Ising wheel of six spins with a uniform cavity mode

With Pauli matrices X, Y, Z, and no cut-off on the quanta, whose energy is the unit,
H = h + a†a + gV(a + a†), g = 0.4,
h = 0.25(X₁ + X₂ + X₃ + X₄ + X₅ + X₆) + 0.5(Z₁Z₂ + Z₁Z₃ + Z₁Z₄ + Z₁Z₅ + Z₁Z₆ + Z₂Z₃ + Z₂Z₆ + Z₃Z₄ + Z₄Z₅ + Z₅Z₆),
V = Z₁ + Z₂ + Z₃ + Z₄ + Z₅ + Z₆.
Enclose the lowest energy E.

Bounds are rounded outwards (lower ones down, upper ones up). Gaps come from the printed numbers.

h has the lowest level −2.617. With |A|² = A†A, dropping |a + gV|² leaves h − 0.16V² ≥ −3.055, where
V² = 6 + 2(Z₁Z₂ + Z₁Z₃ + Z₁Z₄ + Z₁Z₅ + Z₁Z₆ + Z₂Z₃ + Z₂Z₄ + Z₂Z₅ + Z₂Z₆ + Z₃Z₄ + Z₃Z₅ + Z₃Z₆ + Z₄Z₅ + Z₄Z₆ + Z₅Z₆).
The bound ignores the commutators
C = [h, V] = −0.5i(Y₁ + Y₂ + Y₃ + Y₄ + Y₅ + Y₆),
D = [V, C] = −X₁ − X₂ − X₃ − X₄ − X₅ − X₆,
C†C = 1.5 + 0.5(Y₁Y₂ + Y₁Y₃ + Y₁Y₄ + Y₁Y₅ + Y₁Y₆ + Y₂Y₃ + Y₂Y₄ + Y₂Y₅ + Y₂Y₆ + Y₃Y₄ + Y₃Y₅ + Y₃Y₆ + Y₄Y₅ + Y₄Y₆ + Y₅Y₆).

Eigenstates have ⟨[H, Va]⟩ = ⟨(C − V)a − gV²⟩ = 0. Adding cg times this and its adjoint turns the square into |a + g(1 − c)V − gcC|², and leaves h − g²[(1 + c²)V² − c(1 − c)D + c²C†C]. Its lowest level, a lower bound on E for any c, is at least −3.026 at c = 0.05, −3.010 at 0.1, −3.007 at 0.15, −3.019 at 0.2 and −3.047 at 0.25 (near the best of eleven values tried, 30 ms in all). For c = 0.15 the operator is
h − 0.1636V² + 0.0204D − 0.0036C†C = −0.987 + 0.2296(X₁ + X₂ + X₃ + X₄ + X₅ + X₆) − 0.0018(Y₁Y₂ + Y₁Y₃ + Y₁Y₄ + Y₁Y₅ + Y₁Y₆ + Y₂Y₃ + Y₂Y₄ + Y₂Y₅ + Y₂Y₆ + Y₃Y₄ + Y₃Y₅ + Y₃Y₆ + Y₄Y₅ + Y₄Y₆ + Y₅Y₆) + 0.1728(Z₁Z₂ + Z₁Z₃ + Z₁Z₄ + Z₁Z₅ + Z₁Z₆ + Z₂Z₃ + Z₂Z₆ + Z₃Z₄ + Z₄Z₅ + Z₅Z₆) − 0.3272(Z₂Z₄ + Z₂Z₅ + Z₃Z₅ + Z₃Z₆ + Z₄Z₆).

The adiabatic bound works with the coordinate q = (a + a†)/2 instead. The zero-point energy of an oscillator of frequency κ gives a†a ≥ (1 − κ²)q² − (1 − κ)/2, and what is left can be minimized at each q. The lowest level of h + 0.8qV is concave in q, so it lies above its chords, and its slope is at most 4.8 in size. At q = 0, ±0.4, …, ±2.8 it is at least −2.618, −2.728, −3.201, −4.172, −5.343, −6.579, −7.848, −9.166. With κ = 0.1 the worst piece is −0.659 − 2.9275q + 0.99q² − 0.45, at q ≈ 1.479, so E ≥ −3.274. A finer and wider grid gives −3.265 at κ = 0.1, and a coherent state at q = 1.5 gives E ≤ −2.791.

Ritz gives −2.717 with 1 quantum, −2.755 with 2, −2.816 with 4 and −2.8779 with 8. From below, E ≥ x if every 64×64 pivot Fₙ = h + n − x − (n + 1)g²VFₙ₊₁⁻¹V is positive, where a completed square shows Fₙ ≥ n/2 for large n. With that and Ritz at 31 quanta, E is in [−2.8800455, −2.8800454] (0.2 s). Relative to the shift from h's level (≈ 0.263) the gaps are 67% (square), 48% (commutator) and 146% (adiabatic).

uncertified means | h | V² | D | C†C
lowest level at c = 0 | −1.79 | 7.89 | 4.31 | 1.41
at c = 0.15 | −1.53 | 9.48 | 3.86 | 1.32
Ritz state, with ⟨a†a⟩ ≈ 1.4 | −1.26 | 10.38 | 3.06 | 2.00

As g varies, with the lower bounds on the left:
g | square | commutator (c) | adiabatic (κ) | E | coherent state
0.1 | −2.632 | −2.627 (0.25) | −2.638 (0.96) | [−2.624, −2.623] | −2.617
0.2 | −2.678 | −2.657 (0.25) | −2.693 (0.85) | [−2.642, −2.641] | −2.617
0.3 | −2.773 | −2.724 (0.25) | −2.818 (0.6) | [−2.682, −2.681] | −2.617
0.4 | −3.055 | −3.007 (0.15) | −3.265 (0.1) | [−2.881, −2.880] | −2.791
0.6 | −8.063 | −8.062 (0.01) | −8.533 (0) | [−8.037, −8.036] | −8.025
0.8 | −18.080 | −18.080 (0) | −18.572 (0) | [−18.072, −18.071] | −18.069